Casimir bounds for Ni₃Mn as a triangle with a dangling site

Sites 1, 2, 4 are Ni²⁺ (s = 1); site 3 is Mn²⁺ (s = 5/2). H = Σ J Sᵢ·Sⱼ over 4 bonds (model values, cm⁻¹):
J = 12 on 1–3, 2–3
J = 4 on 3–4
J = −4 on 1–2
Bound E₀, the lowest of its 162 energies, by splitting H into solvable pieces.

Bounds are rounded outwards (lower ones down, upper ones up). Gaps, the slack and its shares come from the printed numbers.

If H is a sum of pieces, E₀ is at least the sum of their lowest eigenvalues. S(A) sums the spins on the sites A, so S(A)² = Σ s(s+1) + 2Σ Sᵢ·Sⱼ. Two such spins of sizes a and b, coupled to c (written a ⊗ b → c), have S(A)·S(B) = [c(c+1) − a(a+1) − b(b+1)]/2. Images are under (1 2).

Minimizing each bond, E₀ ≥ −4×1×1 − 2×12×1×(5/2 + 1) − 4×1×(5/2 + 1) = −102. That would need S₃·S(1,2,4) = −3×3.5 = −10.5, below its minimum −10.

A star is a site with some of its neighbours. A linear program shares the couplings among stars:
  4 S₃·S(1,2,4) ≥ −4×(5/2)×(3 + 1) = −40
  8 S₃·S(1,2) ≥ −8×2×(5/2 + 1) = −56
  −4 S₁·S₂ ≥ −4×1×1 = −4
Pairs in several pieces get their full J: 8 + 4 = 12 on 1–3. So E₀ ≥ −40 − 56 − 4 = −100. Triangles such as S(1,2,3)² gain nothing.

Any state's mean energy bounds E₀ from above. A collinear state with 3 down satisfies every bond and gives −2×30 − 10 − 4 = −74. In a coupled state Sᵢ acts as gᵢS(A) (projection theorem), with g = 1 at first. Joining A to B adds the energy K times the product S(A)·S(B), where K = Σ J gᵢgⱼ over the bonds between them:
  Align S(1,2,4) to 3: g = 1/3, inner bonds −4×1 = −4.
  S(1,2,4) with S₃, 3 ⊗ 5/2 → 1/2: product (0.75 − 12 − 8.75)/2 = −10, K = 2×12×(1/3) + 4×(1/3) = 28/3, energy −280/3.
So E₀ ≤ −4 − 280/3 = −292/3, with S = 1/2.

method | certified E₀ | relative gap to −98.583
4 bonds | ≥ −102.000 | 3.5%
+ 6 stars | ≥ −100.000 | 1.4%
+ 1 triangle | ≥ −100.000 | 1.4%
+ mixtures of S(A)², S(B)², S(A)·S(B) (<0.1 s) | ≥ −100.000 | 1.4%
SDP, ⟨O†O⟩ ≥ 0 for O linear in the spins (4 moments, <0.1 s) | ≥ −125.133 | 27%
SDP, O quadratic (17 moments, <0.1 s) | ≥ −98.618 | 0.036%
collinear | ≤ −74.000 | 25%
coupled | ≤ −97.333 | 1.3%
diagonalization (blocks ≤ 7, <0.1 s) | −98.584 to −98.583 | 0

Uncertified ⟨Sᵢ·Sⱼ⟩, averaged over images, in the ground state (coupled state in brackets): 1.00 (1.00) on 1–2, −3.46 (−3.33) on 1–3, −2.91 (−3.33) on 3–4. The last split's slack, −98.583 + 100 = 1.417, divides among its pieces by how far their means in that state (from unrounded correlations) exceed their minima:
piece | mean | minimum | share with images
4 S₃·S(1,2,4) | −39.29 | −40 | 50%
8 S₃·S(1,2) | −55.29 | −56 | 50%
−4 S₁·S₂ | −4 | −4 | 0%

Diagonalization finds S = 1/2 for the ground state. It puts other total spins, led by 3/2, above −87.922, so at least 10.661 cm⁻¹ higher.